Entropy of a five-state model with exclusions on the square lattice

Each site of the infinite square lattice is in one of the states a, b, c, d, e. Nearest neighbours may not form the pairs ae, bb, be, cc, cd or dd, in either order. All allowed configurations have weight 1. Bound κ = lim Z^(1/N), where Z sums these weights on a rectangle of N sites with free boundaries. The entropy per site is ln κ.

Bounds are rounded outwards (lower ones down, upper ones up). Gaps and percentages come from the printed numbers.

Let λₙ and μₙ be the growth factors of Z per row on an open strip and on a cylinder, with rows of n sites. Building Z column by column instead uses a matrix S that is symmetric, because the weights are mirror symmetric. Rayleigh's principle for S, with half of a strip as trial vector, gives κ^(n−m) ≥ λₙ/λₘ for odd m < n, and tr Sⁿ gives κⁿ ≤ μₙ for even n (Calkin–Wilf).

Each growth factor is the top eigenvalue of a transfer matrix T. Rows equivalent under spatial symmetry or exchanging c with d form one class, as do those joined by a slash, which continue alike. Entry (i, j) sums the weights of all rows of class j that can follow one of class i. Rows that are forbidden, or that nothing can follow, are left out.

Strip of 1, on a, b, c, e: T = [1 1 2 0; 1 0 2 0; 1 1 0 1; 0 0 2 1] has the characteristic factor x⁴ − 2x³ − 6x² + 5x + 4, so λ₁ ≈ 3.2554.
Strip of 2, on aa, ab, ac, bc, ce, ee: T = [1 2 4 4 0 0; 1 1 4 2 0 0; 1 2 2 2 2 0; 1 1 2 2 2 0; 0 0 2 2 2 1; 0 0 0 0 4 1] maps (44, 33, 34, 30, 22, 12) to (366, 273, 282, 249, 184, 100), so 273/33 ≤ λ₂ ≤ 184/22. Numerically, λ₂ ≈ 8.3054. Closing it changes nothing, so μ₂ = λ₂.
Strip of 3, on aaa, aab, aac, aba, abc, aca, acb, ace, bab, bac, bcb, bce, cac/cad, cbc/cbd, cec/ced, cee, ece, eee: T = [1 2 4 1 4 2 4 0 1 4 2 0 4 4 0 0 0 0; 1 1 4 1 4 2 2 0 0 2 0 0 4 4 0 0 0 0; 1 2 2 1 2 2 4 2 1 2 2 2 0 0 0 0 0 0; 1 2 4 0 0 2 4 0 1 4 2 0 4 0 0 0 0 0; 1 2 2 0 0 2 4 2 1 2 2 2 0 0 0 0 0 0; 1 2 4 1 4 0 0 0 1 4 0 0 4 4 4 0 0 0; 1 1 4 1 4 0 0 0 0 2 0 0 4 4 4 0 0 0; 0 0 2 0 2 0 0 0 0 2 0 0 4 4 4 2 0 0; 1 0 4 1 4 2 0 0 0 0 0 0 4 4 0 0 0 0; 1 1 2 1 2 2 2 2 0 2 0 0 0 0 0 0 0 0; 1 0 4 1 4 0 0 0 0 0 0 0 4 4 4 0 0 0; 0 0 2 0 2 0 0 0 0 0 0 0 4 4 4 2 0 0; 1 2 0 1 0 2 4 4 1 0 2 4 0 0 0 0 2 0; 1 2 0 0 0 2 4 4 1 0 2 4 0 0 0 0 2 0; 0 0 0 0 0 2 4 4 0 0 2 4 0 0 0 0 2 1; 0 0 0 0 0 0 0 2 0 0 0 2 0 0 0 2 2 1; 0 0 0 0 0 0 0 0 0 0 0 0 4 4 4 4 0 1; 0 0 0 0 0 0 0 0 0 0 0 0 0 0 4 4 2 1], so λ₃ ≈ 21.798.
Cylinder of 3, on aaa, aab, aac, abc, cee, eee: T = [1 3 6 12 0 0; 1 2 6 8 0 0; 1 3 4 8 0 0; 1 2 4 6 0 0; 0 0 0 0 4 1; 0 0 0 0 6 1] has the characteristic factor x⁴ − 13x³ − 31x² − 12x + 4, so μ₃ ≈ 15.104.
Cylinder of 4, on aaaa, aaab, aaac, aabc, abab, abac, abcb, acac/acad, acbc/acbd, acec/aced, bcbc/bcbd, bcec/bced, cece/cede, ceee, eeee: T = [1 4 8 16 2 8 8 8 16 0 8 0 0 0 0; 1 3 8 12 1 6 4 8 12 0 4 0 0 0 0; 1 4 6 12 2 6 6 4 8 4 4 4 0 0 0; 1 3 6 10 1 4 4 4 8 4 4 4 0 0 0; 1 2 8 8 1 4 4 8 8 0 4 0 0 0 0; 1 3 6 8 1 6 2 4 4 4 0 0 0 0 0; 1 2 6 8 1 2 4 4 8 4 4 4 0 0 0; 1 4 4 8 2 4 4 4 8 8 4 8 4 0 0; 1 3 4 8 1 2 4 4 8 8 4 8 4 0 0; 0 0 2 4 0 2 2 4 8 8 4 8 4 2 0; 1 2 4 8 1 0 4 4 8 8 4 8 4 0 0; 0 0 2 4 0 0 2 4 8 8 4 8 4 2 0; 0 0 0 0 0 0 0 4 8 8 4 8 4 4 1; 0 0 0 0 0 0 0 0 0 4 0 4 4 6 1; 0 0 0 0 0 0 0 0 0 0 0 0 8 8 1] maps (48, 36, 36, 31, 30, 23, 29, 35, 33, 25, 32, 24, 20, 6, 4) to (2516, 1904, 1880, 1648, 1566, 1218, 1504, 1856, 1744, 1316, 1662, 1270, 1032, 316, 212), so 1032/20 ≤ μ₄ ≤ 1648/31. Numerically, μ₄ ≈ 52.651.

Each eigenvalue lies between a Rayleigh quotient and the largest ratio (Tv)ᵢ/vᵢ of a positive vector (Collatz–Wielandt), and what follows uses those enclosures unrounded, or the exact values. The table takes the best m, and gives the least gap so far in ln κ over the entropy, Δ ≈ 0.98 per site. The time at n = 5 includes finding μ₅.
n | m | κ ≥ | κ ≤ | gap/Δ | time
2 | 1 | 2.5513 | 2.8820 | 12% | <0.01 s
3 | 1 | 2.5876 | – | 11% | <0.01 s
4 | 3 | 2.6377 | 2.6938 | 2.1% | 0.01 s
5 | 3 | 2.6396 | – | 2.1% | 0.05 s
6 | 5 | 2.6429 | 2.6678 | 0.96% | 0.3 s
7 | 5 | 2.6433 | – | 0.94% | 0.6 s
8 | 7 | 2.6445 | 2.6594 | 0.57% | 17 s

Parity matters here: μ₃^(1/3) = 2.472 is below κ.

Altogether 0.9724 ≤ ln κ ≤ 0.9782. Averaging each interaction independently, like Pauling, gives κ ≈ 5 × (16/25)² = 2.0480, whose logarithm lies 26% of Δ below the lower bound.